Which solvable potential comes closest to a potential that changes its power in two dimensions?

In the continuum in two dimensions, H = −∇² + V(r) (ħ = 1, mass ½), with V(r) = 30r³/(1 + r). With n radial nodes, bound the levels (n = 0, |m| = 1), (n = 1, m = 0), (n = 0, |m| = 2) and (n = 2, m = 0) by pointwise comparison with solvable potentials. Errors, in brackets, are relative to the kinetic energy.

Bounds are rounded outwards (lower ones down, upper ones up). Errors and the gap come from the printed numbers.

Let U be V plus the centrifugal term. If U − W ≥ c everywhere, min–max puts each level above c plus W's level, and U − W ≤ c puts it below. Each c is proved in interval arithmetic, for rounded parameters. Only some of the forms tried are listed. On each side the last is the best, leaving aside any that barely improves on a simpler one. Errors are measured from the middle of the node count's interval.

For n = 0, |m| = 1, U = 30r³/(1 + r) + 0.75/r², and a validated node count gives 14.644 < E < 14.645, with a kinetic energy near 8.20.
- The oscillator form, W = s(s − 1)/r² + b²r², has the level b(4n + 2s + 1). With s = 1.5 and b = 4.01: W = 0.75/r² + 16.0801r² and U − W ≥ −1.827, tightest at r ≈ 0.71. Adding 4.01·4 ≈ 16.040 gives E ≥ 14.21 (5.3%).
- From below, the search found no gain from moving s away from 1.5 in the oscillator form.
- Pseudoharmonic, with s = 1.99 and b = 5.48: W = 1.9701/r² + 30.0304r² and U − W ≤ −9.856, tightest at r ≈ 0.52. Adding 5.48·4.98 ≈ 27.290 gives E ≤ 17.44 (34%).
- The trigonometric Rosen–Morse form, W = s(s − 1)α²/sin²(αr) − bα cot(αr), has the level −b²/(2n + 2s)² + α²(n + s)² inside a wall at π/α. With α = 2, s = 1.94 and b = 5.34: W = 7.2944/sin²(2r) − 10.68 cot(2r) and U − W ≤ 2.26, tightest at r ≈ 0.39 and 0.91. Adding 3.88² − (5.34/3.88)² ≈ 13.1602 gives E ≤ 15.43 (9.6%).
The gap is 15%. This is how far the two best curves lie from U:
r | 0.23 | 0.41 | 0.64 | 0.9 | 1.2
probability inside r | 2% | 15% | 49% | 85% | 98%
oscillator, below | 1.27 | 0.59 | 0.04 | 0.31 | 2.24
trigonometric Rosen–Morse, above | 3.24 | 0.01 | 0.39 | 0.01 | 5.82

For n = 1, m = 0, U = 30r³/(1 + r) − 0.25/r², and a validated node count gives 23.309 < E < 23.310, with a kinetic energy near 12.9.
- Oscillator, with s = 0.5 and b = 4.19: W = −0.25/r² + 17.5561r² and U − W ≥ −2.726, tightest at r ≈ 0.86. Adding 4.19·6 ≈ 25.140 gives E ≥ 22.41 (7.0%).
- Trigonometric Rosen–Morse, with α = 2, s = 1.28 and b = 5.18: W = 1.4336/sin²(2r) − 10.36 cot(2r) and U − W ≤ 9.22, tightest at r ≈ 0.23 and 1.1. Adding 4.56² − (5.18/4.56)² ≈ 19.50 gives E ≤ 28.8 (43%).

For n = 0, |m| = 2, U = 30r³/(1 + r) + 3.75/r², and a validated node count gives 22.837 < E < 22.838, with a kinetic energy near 12.7.
- Oscillator, with s = 2.5 and b = 4.19: W = 3.75/r² + 17.5561r² and U − W ≥ −2.726, tightest at r ≈ 0.86. Adding 4.19·6 ≈ 25.140 gives E ≥ 22.41 (3.4%).
- Pseudoharmonic, with s = 3.22 and b = 5.48: W = 7.1484/r² + 30.0304r² and U − W ≤ −15.59, tightest at r ≈ 0.70. Adding 5.48·7.44 ≈ 40.77 gives E ≤ 25.2 (19%).
- Trigonometric Rosen–Morse, with α = 1.6, s = 3.13 and b = 10.8: W = 17.067264/sin²(1.6r) − 17.28 cot(1.6r) and U − W ≤ 1.178, tightest at r ≈ 0.55 and 1.0. Adding 5.008² − (10.8/6.26)² ≈ 22.104 gives E ≤ 23.29 (3.6%).

For n = 2, m = 0, U = 30r³/(1 + r) − 0.25/r², and a validated node count gives 40.93 < E < 40.94, with a kinetic energy near 22.5.
- Oscillator, with s = 0.5 and b = 4.38: W = −0.25/r² + 19.1844r² and U − W ≥ −4.22, tightest at r ≈ 1.1. Adding 4.38·10 ≈ 43.80 gives E ≥ 39.5 (6.4%).
- Oscillator, with s = 0.5 and b = 5.48: W = −0.25/r² + 30.0304r² and U − W ≤ 0, tightest at r = 0. Adding 5.48·10 ≈ 54.80 gives E ≤ 54.8 (62%).
- Trigonometric Rosen–Morse, with α = 1.7, s = 1.47 and b = 8.16: W = 1.996701/sin²(1.7r) − 13.872 cot(1.7r) and U − W ≤ 15.5, tightest at r ≈ 0.22 and 1.4. Adding 5.899² − (8.16/6.94)² ≈ 33.42 gives E ≤ 49.0 (36%).

By these comparisons, the step from (n = 0, |m| = 2) up to (n = 1, m = 0) is between −0.9 and 6.4, which leaves their order open.